The three lowest [3,1]Pᵉ levels of four electrons on a many-valley donor of charge 6, by Lehmann's method

In an isotropic effective-mass model, four electrons with spin and valley labels are bound to a fixed charge Z = 6. In the continuum and in effective hartree, H = Σᵢ(pᵢ²/2 − 6/rᵢ) + Σᵢ<ⱼ 1/rᵢⱼ. The sector [3,1]Pᵉ has an orbital function of Young symmetry [3,1] (three electrons can share an orbital, but not four), L = 1 and even parity, with multiplets at E₁ ≤ E₂ ≤ …. Enclose E₁, E₂ and E₃.

Bounds and ranges are rounded outwards (lower ends down, upper ends up), with c and η rounded up. Gaps and the last table's ranges come from the printed numbers.

For a large nuclear charge Z, first-order perturbation theory gives:
order as Z → ∞ | configuration | energy | at Z = 6
1 | 1s²2p² | −(5/4)Z² + 1.7944Z | −34.23
2 | 1s²2p3p | −(85/72)Z² + 1.4022Z | −34.09
3 | 1s²2p3p | −(85/72)Z² + 1.4534Z | −33.78
4 | 1s²2p4p | −(37/32)Z² + 1.2721Z | −33.99
At Z = 6 these estimates are out of order, so the labels needn't carry over.

Lehmann's method needs a proved count of the [3,1]Pᵉ levels below some ρ. Bazley's inequality 1/r₁₂ ≥ P(P r₁₂ P)⁻¹P gives solvable Hamiltonians below H, where P projects on pairs from a set of hydrogenic and compact Slater-type orbitals. All omitted orbitals of each l are lowered to the first of them (marked ≥) and feel no repulsion, so the lowest state that uses one is infinitely degenerate, and caps every bound.
orbitals | states | cap (core + omitted orbitals) | E₁ ≥ | E₂ ≥ | E₃ ≥ | E₄ ≥
no repulsion | – | – | −45 | −42.5 | −42.5 | −41.625
1s, 2p–4p | 72 | [2]S + ≥3d, ≥3d at −37.241 | −37.241 | −37.241 | −37.241 | −37.241
1s, 2p–6p, 3d + 9 compact | 12341 | [2,1]P° + ≥7p at −34.966 | −35.952 | −35.184 | −35.075 | −34.966
1s, 2p–7p, 3d + 9 compact | 16423 | [2,1]P° + ≥8p at −34.879 | −35.950 | −35.182 | −35.073 | −34.908
1s, 2p–7p, 3d + 14 compact | 40627 | [2,1]P° + ≥8p at −34.842 | −35.899 | −35.141 | −35.031 | −34.870

From above, 500 Gaussians exp(−Σ aᵢⱼ rᵢ·rⱼ) times one component of u × v, with u and v linear in the rᵢ, projected on [3,1]Pᵉ, give E₁ ≤ −35.79055, E₂ ≤ −35.0496 and E₃ ≤ −34.9338. E₁ and E₂ are at least 0.64 apart; E₂ and E₃ are at least 0.018 apart; E₃ and E₄ are at least 0.063 apart. So exactly three levels lie below ρ = −34.870.

If (H − x)(H − ρ)/(H + c) is negative on a j-dimensional trial space, with H + c > 0, at least j levels lie between x and ρ. For normalized Ritz vectors ψᵢ with values Uᵢ, the inverse is needed only on Rᵢ = (H − Uᵢ)ψᵢ, and only from above (Goerisch). Split H into kinetic and potential energy, T + V. In this sector H ≥ −35.899, so a dilation gives 0.86T + V ≥ −35.899/0.86. Hence H + c ≥ 0.14(T + 4) for c = 42.31 ≥ 0.14 × 4 + 35.899/0.86. Heat kernels then give a matrix η ≥ ⟨Rᵢ,(T + 4)⁻¹Rⱼ⟩. As (ρ + c)/0.14 ≤ 53.2, level i loses about 53.2ηᵢᵢ/(ρ − Uᵢ) while that is well below the spacings. Otherwise a higher vector's loss can drag down the levels beneath it. The proved bounds solve the whole 3×3 problem, in ball arithmetic.
25 Gaussians (4.4 s): U = −35.669, −34.944, −34.821. The last isn't below ρ, so this count gives no lower bound.
70 Gaussians (22 s):
  U₁ = −35.772, ‖R₁‖² = 116, η₁₁ = 0.0146, proved E₁ ≥ −40.18
  U₂ = −35.031, ‖R₂‖² = 119, η₂₂ = 0.0139, proved E₂ ≥ −37.84
  U₃ = −34.9125, ‖R₃‖² = 119, η₃₃ = 0.0145, proved E₃ ≥ −36.47
200 Gaussians (150 s):
  U₁ = −35.788, ‖R₁‖² = 45.4, η₁₁ = 0.00170, proved E₁ ≥ −36.386
  U₂ = −35.047, ‖R₂‖² = 50.2, η₂₂ = 0.00195, proved E₂ ≥ −35.865
  U₃ = −34.9314, ‖R₃‖² = 46.1, η₃₃ = 0.00206, proved E₃ ≥ −35.583
500 Gaussians (940 s):
  U₁ = −35.79055, ‖R₁‖² = 18.0, η₁₁ = 1.69×10⁻⁴, proved E₁ ≥ −35.80055
  U₂ = −35.0496, ‖R₂‖² = 18.5, η₂₂ = 1.97×10⁻⁴, proved E₂ ≥ −35.1177
  U₃ = −34.9338, ‖R₃‖² = 18.3, η₃₃ = 2.26×10⁻⁴, proved E₃ ≥ −35.107

Lower bounds with 500 Gaussians, and gaps relative to binding energies of about 1.31, 0.568 and 0.452:
method | E₁ | E₂ | E₃
comparison Hamiltonian | −35.899 (8.3%) | −35.141 (16%) | −35.031 (22%)
Lehmann without the weight 1/(H + c) | −323 (22000%) | −139 (18000%) | −55.3 (4500%)
one vector, ρ = the next comparison level | −35.8039 (1.0%) | −35.556 (89%) | −35.118 (41%)
one vector, ρ = the bound just proved for the level above | no bound | no bound | −35.118 (41%)
all three vectors together | −35.80055 (0.76%) | −35.1177 (12%) | −35.107 (38%)
For E₁, moving ρ from −35.141 to −34.870 by including the higher vectors narrows the gap by a factor of 1.3.

A core with L = 0 and even parity can't couple with a free electron to Pᵉ. The [3,1]Pᵉ continuum starts at the lowest [2,1]P° level of three electrons, which a separate calculation puts in [−34.483, −34.482]. The best enclosures follow, with each binding energy also written as 4.5/ν². The last two columns are the trial states', and uncertified.
i | Eᵢ | Eᵢ − E₁ | binding | ν | ⟨Σrᵢ⟩ | repulsion
1 | [−35.80055, −35.79055] | 0 | [1.307, 1.319] | [1.8470, 1.8556] | 3.29 | 7.673
2 | [−35.1177, −35.0496] | [0.672, 0.751] | [0.566, 0.636] | [2.65, 2.82] | 5.42 | 6.466
3 | [−35.031, −34.9338] | [0.75, 0.87] | [0.450, 0.549] | [2.86, 3.17] | 5.60 | 6.428